Bazley against Temple for masses 1, 1 and 10 and charges −3/4, −1 and 4

In the 3D continuum (ħ = 1), three particles with masses 1, 1 and 10 and charges −3/4, −1 and 4 have
H = p₁²/2 + p₂²/2 + p₃²/20 + 3/(4r₁₂) − 3/r₁₃ − 4/r₂₃.
E is the bottom of the spectrum at zero total momentum, with no exchange symmetry imposed.

Final and intermediate bounds are rounded outwards (lower ones down, upper ones up), with the masses around a fixed centre rounded up. Gaps come from the printed bounds.

1. Bazley's projection. Since p₃² = (p₁ + p₂)² = −p₁²/3 + p₂²/4 + (3/4)((4/3)p₁ + p₂)², the kinetic energy is at least that of masses 1.04 and 0.976 around a fixed centre. Without 3/(4r₁₂) the ground state is exp(−3.12r₁₃ − 3.904r₂₃), at −4.68 − 7.808 = −12.488, and the next level is 3.51 higher. That alone gives E ≥ −12.488. The bare ground state has ⟨r₁₂⟩ = 3/6.24 + 3/7.808 − (3·3.12² + 7·3.12·3.904 + 3·3.904²)/(2·7.024³) ≤ 0.6339, so by Cauchy–Schwarz 3/(4r₁₂) is at least (3/4)/0.6339 times its projector. That lifts this one state and leaves the next level where it is.
E ≥ −12.488 + min((3/4)/0.6339, 3.51) ≥ −11.305. It also shows that H's second level is at least −8.978.

2. Unscreened exponents. For ψ = exp(−2.73r₁₃ − 3.64r₂₃),
Hψ/ψ = −11.386375 + 0.003/r₁₃ + 0.004/r₂₃ + 3/(4r₁₂) − 0.99372·cos θ, with θ the angle at 3.
1/r₁₃ has mean and standard deviation 2.73, and 1/r₂₃ has 3.64; cos θ has mean 0 and variance 1/3. These are independent. Particle 2's cloud has the potential 1/r − (3.64 + 1/r)e^(−7.28r), and ⟨1/r₁₂²⟩ = ∫k dk/((1 + k²/29.8116)(1 + k²/52.9984))².
⟨1/r₁₂⟩ = 2.73·3.64·(2.73² + 3·2.73·3.64 + 3.64²)/6.37³ ≈ 1.94204
⟨1/r₁₂²⟩ = 2·9.9372²·20.7025/5.7967² − 8·9.9372⁴·ln(3.64/2.73)/5.7967³ ≈ 6.46303, so Var(1/r₁₂) ≈ 2.6915
⟨1/(r₁₂r₁₃)⟩ = 2.73²·3.64·10.01/6.37² = 6.6924, so their covariance is about 1.3906
⟨1/(r₁₂r₂₃)⟩ = 3.64²·2.73·9.1/6.37² = 8.112, so their covariance is about 1.0430
⟨cos θ/r₁₂⟩ = 9.9372²/6.37³ ≈ 0.38204
H's mean is −11.386375 + 0.003·2.73 + 0.004·3.64 + (3/4)·1.94204, between −9.908 and −9.907, so E ≤ −9.907. Its variance, about (0.003·2.73)² + (0.004·3.64)² + 0.99372²/3 + (9/16)·2.6915 + 0.0045·1.3906 + 0.006·1.0430 − 1.49058·0.38204, is at most 1.287.
Temple's inequality, mean − variance/(second level − mean), gives E ≥ −9.908 − 1.287/(9.907 − 8.978) ≥ −11.294.

3. Screened exponents. For ψ = exp(−2.4r₁₃ − 3.5r₂₃),
Hψ/ψ = −9.9055 − 0.36/r₁₃ − 0.15/r₂₃ + 3/(4r₁₂) − 0.84·cos θ.
1/r₁₃ has mean and standard deviation 2.4, and 1/r₂₃ has 3.5.
⟨1/r₁₂⟩ = 2.4·3.5·(2.4² + 3·2.4·3.5 + 3.5²)/5.9³ ≈ 1.76729
⟨1/r₁₂²⟩ = 2·8.4²·18.01/6.49² − 8·8.4⁴·ln(3.5/2.4)/6.49³ ≈ 5.36758, so Var(1/r₁₂) ≈ 2.2443
⟨1/(r₁₂r₁₃)⟩ = 2.4²·3.5·9.4/5.9² ≈ 5.44395, so their covariance is about 1.2025
⟨1/(r₁₂r₂₃)⟩ = 3.5²·2.4·8.3/5.9² ≈ 7.01005, so their covariance is about 0.82454
⟨cos θ/r₁₂⟩ = 8.4²/5.9³ ≈ 0.34356
H's mean is −9.9055 − 0.36·2.4 − 0.15·3.5 + (3/4)·1.76729, between −9.970 and −9.969, so E ≤ −9.969. Its variance, about (0.36·2.4)² + (0.15·3.5)² + 0.84²/3 + (9/16)·2.2443 − 0.54·1.2025 − 0.225·0.82454 − 1.26·0.34356, is at most 1.252.
Temple's inequality gives E ≥ −9.970 − 1.252/(9.969 − 8.978) ≥ −11.234.

4. Retuned exponents, aimed at Temple's bound. For ψ = exp(−2.56r₁₃ − 3.58r₂₃),
Hψ/ψ = −10.6535 − 0.184/r₁₃ − 0.062/r₂₃ + 3/(4r₁₂) − 0.91648·cos θ.
1/r₁₃ has mean and standard deviation 2.56, and 1/r₂₃ has 3.58.
⟨1/r₁₂⟩ = 2.56·3.58·(2.56² + 3·2.56·3.58 + 3.58²)/6.14³ ≈ 1.85550
⟨1/r₁₂²⟩ = 2·9.1648²·19.37/6.2628² − 8·9.1648⁴·ln(3.58/2.56)/6.2628³ ≈ 5.90833, so Var(1/r₁₂) ≈ 2.4654
⟨1/(r₁₂r₁₃)⟩ = 2.56²·3.58·9.72/6.14² ≈ 6.04912, so their covariance is about 1.2990
⟨1/(r₁₂r₂₃)⟩ = 3.58²·2.56·8.7/6.14² ≈ 7.57162, so their covariance is about 0.92893
⟨cos θ/r₁₂⟩ = 9.1648²/6.14³ ≈ 0.36286
H's mean is −10.6535 − 0.184·2.56 − 0.062·3.58 + (3/4)·1.85550, between −9.955 and −9.954, so E ≤ −9.954. Its variance, about (0.184·2.56)² + (0.062·3.58)² + 0.91648²/3 + (9/16)·2.4654 − 0.276·1.2990 − 0.093·0.92893 − 1.37472·0.36286, is at most 0.9942.
Temple's inequality gives E ≥ −9.955 − 0.9942/(9.954 − 8.978) ≥ −10.974.

Result: −10.974 ≤ E ≤ −9.969. Relative to the trial state's total binding, 9.969, the gaps are 25.3% (no repulsion), 13.4% (Bazley), 13.3% (Temple, unscreened exponents), 12.7% (Temple, screened exponents) and 10.1% (Temple, retuned exponents). A large basis gives −9.989 (uncertified), 0.985 above the lower bound and 0.02 below the upper. By Eckart's inequality, the ground state's weight in exp(−2.4r₁₃ − 3.5r₂₃) is at least (9.969 − 8.978)/(10.974 − 8.978) ≥ 0.49.

Second case. Three particles with masses 1, 1 and 10 and charges −3/2, −1 and 4 have
H = p₁²/2 + p₂²/2 + p₃²/20 + 3/(2r₁₂) − 6/r₁₃ − 4/r₂₃.

1. Bazley's projection. Since p₃² = (p₁ + p₂)² = p₁²/3 − p₂²/2 + (3/2)((2/3)p₁ + p₂)², the kinetic energy is at least that of masses 0.968 and 1.06 around a fixed centre. Without 3/(2r₁₂) the ground state is exp(−5.808r₁₃ − 4.24r₂₃), at −17.424 − 8.48 = −25.904, and the next level is 6.36 higher. That alone gives E ≥ −25.904. The bare ground state has ⟨r₁₂⟩ = 3/11.616 + 3/8.48 − (3·5.808² + 7·5.808·4.24 + 3·4.24²)/(2·10.048³) ≤ 0.4507, so by Cauchy–Schwarz 3/(2r₁₂) is at least (3/2)/0.4507 times its projector.
E ≥ −25.904 + min((3/2)/0.4507, 6.36) ≥ −22.576. It also shows that H's second level is at least −19.544.

2. Screened exponents. For ψ = exp(−5.3r₁₃ − 3r₂₃),
Hψ/ψ = −20.3995 − 0.17/r₁₃ − 0.7/r₂₃ + 3/(2r₁₂) − 1.59·cos θ, with θ the angle at 3.
1/r₁₃ has mean and standard deviation 5.3, and 1/r₂₃ has 3; cos θ has mean 0 and variance 1/3. These are independent. Particle 2's cloud has the potential 1/r − (3 + 1/r)e^(−6r), and ⟨1/r₁₂²⟩ = ∫k dk/((1 + k²/112.36)(1 + k²/36))².
⟨1/r₁₂⟩ = 5.3·3·(5.3² + 3·5.3·3 + 3²)/8.3³ ≈ 2.357803
⟨1/r₁₂²⟩ = 2·15.9²·37.09/19.09² − 8·15.9⁴·ln(5.3/3)/19.09³ ≈ 9.634051, so Var(1/r₁₂) ≈ 4.0748
⟨1/(r₁₂r₁₃)⟩ = 5.3²·3·11.3/8.3² ≈ 13.82278, so their covariance is about 1.3264
⟨1/(r₁₂r₂₃)⟩ = 3²·5.3·13.6/8.3² ≈ 9.416751, so their covariance is about 2.3433
⟨cos θ/r₁₂⟩ = 15.9²/8.3³ ≈ 0.44214
H's mean is −20.3995 − 0.17·5.3 − 0.7·3 + (3/2)·2.357803, between −19.864 and −19.863, so E ≤ −19.863. Its variance, about (0.17·5.3)² + (0.7·3)² + 1.59²/3 + (9/4)·4.0748 − 0.51·1.3264 − 2.1·2.3433 − 4.77·0.44214, is at most 7.527.
Temple's inequality, mean − variance/(second level − mean), gives E ≥ −19.864 − 7.527/(19.863 − 19.544) ≥ −43.460.

Result: −22.576 ≤ E ≤ −19.863. Relative to the trial state's total binding, 19.863, the gaps are 30.4% (no repulsion), 13.7% (Bazley) and 119% (Temple, screened exponents). A large basis gives −19.939 (uncertified). By Eckart's inequality, the ground state's weight in exp(−5.3r₁₃ − 3r₂₃) is at least (19.863 − 19.544)/(22.576 − 19.544) ≥ 0.10.